XY network of six spins with a staggered mode

With Pauli matrices X, Y, Z, and no cut-off on the quanta, whose energy is the unit,
H = h + a†a + gV(a + a†), g = 0.4,
h = 0.5(X₁X₂ + Y₁Y₂ + X₁X₆ + Y₁Y₆ + X₂X₃ + Y₂Y₃ + X₂X₅ + Y₂Y₅ + X₃X₄ + Y₃Y₄ + X₃X₆ + Y₃Y₆ + X₄X₅ + Y₄Y₅ + X₅X₆ + Y₅Y₆),
V = X₁ − X₂ + X₃ − X₄ + X₅ − X₆.
Enclose the lowest energy E.

Bounds are rounded outwards (lower ones down, upper ones up). Gaps come from the printed numbers.

h has the lowest level −5.046. With |A|² = A†A, dropping |a + gV|² leaves h − 0.16V² ≥ −10.054, where
V² = 6 − 2(X₁X₂ − X₁X₃ + X₁X₄ − X₁X₅ + X₁X₆ + X₂X₃ − X₂X₄ + X₂X₅ − X₂X₆ + X₃X₄ − X₃X₅ + X₃X₆ + X₄X₅ − X₄X₆ + X₅X₆).
The bound ignores the commutators
C = [h, V] = i(Y₁Z₂ − Z₁Y₂ + Y₁Z₆ − Z₁Y₆ − Y₂Z₃ + Z₂Y₃ − Y₂Z₅ + Z₂Y₅ + Y₃Z₄ − Z₃Y₄ + Y₃Z₆ − Z₃Y₆ − Y₄Z₅ + Z₄Y₅ + Y₅Z₆ − Z₅Y₆),
D = [V, C] = −4(Y₁Y₂ + Z₁Z₂ + Y₁Y₆ + Z₁Z₆ + Y₂Y₃ + Z₂Z₃ + Y₂Y₅ + Z₂Z₅ + Y₃Y₄ + Z₃Z₄ + Y₃Y₆ + Z₃Z₆ + Y₄Y₅ + Z₄Z₅ + Y₅Y₆ + Z₅Z₆),
C†C = 16 − 2(X₁X₂ + X₁X₆ + X₂X₃ + X₂X₅ + X₃X₄ + X₃X₆ + X₄X₅ + X₅X₆) + 4(Y₁Y₃ + Z₁Z₃ + Y₁Y₅ + Z₁Z₅ + Y₂Y₄ + Z₂Z₄ + Y₄Y₆ + Z₄Z₆) + 6(Y₂Y₆ + Z₂Z₆ + Y₃Y₅ + Z₃Z₅) + 2(Y₁Z₂Y₃Z₄ − Y₁Z₂Z₃Y₄ − Z₁Y₂Y₃Z₄ + Z₁Y₂Z₃Y₄ − Y₁Y₂Z₃Z₆ − Y₁Z₂Z₃Y₆ − Z₁Y₂Y₃Z₆ − Z₁Z₂Y₃Y₆ − Y₁Z₂Y₄Z₅ + Y₁Z₂Z₄Y₅ + Z₁Y₂Y₄Z₅ − Z₁Y₂Z₄Y₅ − Y₁Y₂Z₅Z₆ − Y₁Z₂Z₅Y₆ − Z₁Y₂Y₅Z₆ − Z₁Z₂Y₅Y₆ + Y₁Y₃Z₄Z₆ − Y₁Z₃Y₄Z₆ − Z₁Y₃Z₄Y₆ + Z₁Z₃Y₄Y₆ − Y₁Y₄Z₅Z₆ + Y₁Z₄Y₅Z₆ + Z₁Y₄Z₅Y₆ − Z₁Z₄Y₅Y₆ − Y₂Y₃Z₄Z₅ − Y₂Z₃Z₄Y₅ − Z₂Y₃Y₄Z₅ − Z₂Z₃Y₄Y₅ − Y₂Y₃Z₅Z₆ − Y₂Z₃Y₅Z₆ − Z₂Y₃Z₅Y₆ − Z₂Z₃Y₅Y₆ − Y₃Y₄Z₅Z₆ − Y₃Z₄Z₅Y₆ − Z₃Y₄Y₅Z₆ − Z₃Z₄Y₅Y₆) + 4(Y₁Z₂Y₃Z₆ + Z₁Y₂Z₃Y₆ + Y₁Z₂Y₅Z₆ + Z₁Y₂Z₅Y₆ + Y₂Z₃Y₄Z₅ + Z₂Y₃Z₄Y₅ + Y₂Z₃Z₅Y₆ + Z₂Y₃Y₅Z₆ + Y₃Z₄Y₅Z₆ + Z₃Y₄Z₅Y₆).

Eigenstates have ⟨[H, Va]⟩ = ⟨(C − V)a − gV²⟩ = 0. Adding cg times this and its adjoint turns the square into |a + g(1 − c)V − gcC|², and leaves h − g²[(1 + c²)V² − c(1 − c)D + c²C†C]. Its lowest level, a lower bound on E for any c, is at least −10.027 at c = 0.02, −10.017 at 0.03, −10.005 at 0.05, −10.020 at 0.1 and −10.129 at 0.15 (near the best of eleven values tried, 10 ms in all). For c = 0.05 the operator is
h − 0.1604V² + 0.0076D − 0.0004C†C.

The adiabatic bound works with the coordinate q = (a + a†)/2 instead. The zero-point energy of an oscillator of frequency κ gives a†a ≥ (1 − κ²)q² − (1 − κ)/2, and what is left can be minimized at each q. The lowest level of h + 0.8qV is concave in q, so it lies above its chords, and its slope is at most 4.8 in size. At q = 0, ±0.4, …, ±2.8 it is at least −5.047, −6.419, −8.205, −10.052, −11.924, −13.81, −15.705, −17.605. With κ = 0.05 the worst piece is −4.335 − 4.7375q + 0.9975q² − 0.475, at q ≈ 2.375, so E ≥ −10.436. A finer and wider grid gives −10.435 at κ = 0.05, and a coherent state at q = 2.4 gives E ≤ −9.944.

Ritz gives −6.462 with 1 quantum, −7.473 with 2, −8.716 with 4, −9.709 with 8 and −9.94865 with 16. From below, E ≥ x if every 64×64 pivot Fₙ = h + n − x − (n + 1)g²VFₙ₊₁⁻¹V is positive, where a completed square shows Fₙ ≥ n/2 for large n. With that and Ritz at 45 quanta, E is in [−9.9493026, −9.9493025] (0.1 s). Relative to the shift from h's level (≈ 4.90) the gaps are 2.1% (square), 1.1% (commutator) and 9.9% (adiabatic).

uncertified means | h | V² | D | C†C
lowest level at c = 0 | −4.52 | 34.60 | 10.14 | 19.61
at c = 0.05 | −4.45 | 34.97 | 8.59 | 21.13
Ritz state, with ⟨a†a⟩ ≈ 5.6 | −4.33 | 35.40 | 6.08 | 31.83

As g varies, with the lower bounds on the left:
g | square | commutator (c) | adiabatic (κ) | E | coherent state
0.1 | −5.287 | −5.257 (0.2) | −5.378 (0.55) | [−5.204, −5.203] | −5.072
0.2 | −6.109 | −6.037 (0.15) | −6.319 (0.2) | [−5.912, −5.911] | −5.866
0.3 | −7.680 | −7.612 (0.1) | −7.995 (0.1) | [−7.523, −7.522] | −7.511
0.4 | −10.054 | −10.005 (0.05) | −10.435 (0.05) | [−9.950, −9.949] | −9.944
0.6 | −17.111 | −17.083 (0.03) | −17.558 (0) | [−17.059, −17.058] | −17.049
0.8 | −27.130 | −27.114 (0.02) | −27.599 (0) | [−27.100, −27.099] | −27.096